The saturation field of a spin-(½, 1) Heisenberg strip with two sites and one pentagon per cell

Each cell n ∈ ℤ has spins aₙ and bₙ of lengths ½ and 1 (ħ = 1), and

H = H₀ − h Sᶻ_total, with H₀ = Σₙ [aₙ·bₙ + aₙ·aₙ₊₁ + bₙ·bₙ₊₂].

Bracket h_sat, the least h at which the polarized state is a ground state.

Upper bounds are rounded up.

The polarized state has ⟨H₀⟩ = 1/2 + 1/4 + 1 = 1.75 per cell. A magnon (one spin lowered by a step) of momentum k costs an eigenvalue of h + T, where the Hermitian matrix T has

T_aa = −2 + cos k, T_bb = −2.5 + 2 cos 2k, T_ab = 0.5√2.

With u = cos k, det(h + T) = h² + 4u²h + uh − 6.5h + 4u³ − 8u² − 4.5u + 8.5. This is h(h − 1.5) at k = 0 and h² − 3.5h + 1 at k = π. Over all k, the largest root in h occurs at k ≈ 0.503π. Below it a magnon lowers the energy, so h_sat ≥ h₁ ≈ 4.68642.

For each spin let ν = s − Sᶻ and β = S⁺/√(2s). Then, summing the quadratic form over sites, H = const + β†(h + T)β + V, with

V = Σₙ [ν(aₙ)ν(bₙ) + ν(aₙ)ν(aₙ₊₁) + ν(bₙ)ν(bₙ₊₂) + (h − 2.5) ν(bₙ)(ν(bₙ) − 1)/2].

Every part is nonnegative at h₁, so h_sat = h₁ exactly.

For comparison, H is the sum of the translates of

K = (1/2) (a₂·b₂ + a₃·b₃) + a₂·a₃ + b₁·b₃ − h[(1/2) (aᶻ₂ + aᶻ₃) + (1/3) (bᶻ₁ + bᶻ₂ + bᶻ₃)],

whose polarized state lies below all its states with 1, 2, 3 and 4 magnons beyond h ≈ 6.4983, 5.075, 4.130 and 3.197 respectively (no larger number needs more than the highest of these), so h_sat ≤ 6.499. Adding to K the best terms that cancel between translates gives 4.68643.

With coupling g on bₙ·bₙ₊₂, the cluster b₁…a₄ confirms each h₁ as h_sat to 0.00001:

g | h₁ | reached at
−1 | (7 + √33)/4 ≈ 3.1861 | k = π
0.25 | (7 + √33)/4 ≈ 3.1861 | k = π
0.5 | (7 + √33)/4 ≈ 3.1861 | k = π
1.5 | 6.6085 | k ≈ 0.501π
2 | 8.5760 | k ≈ 0.500π
3 | 12.5474 | k ≈ 0.500π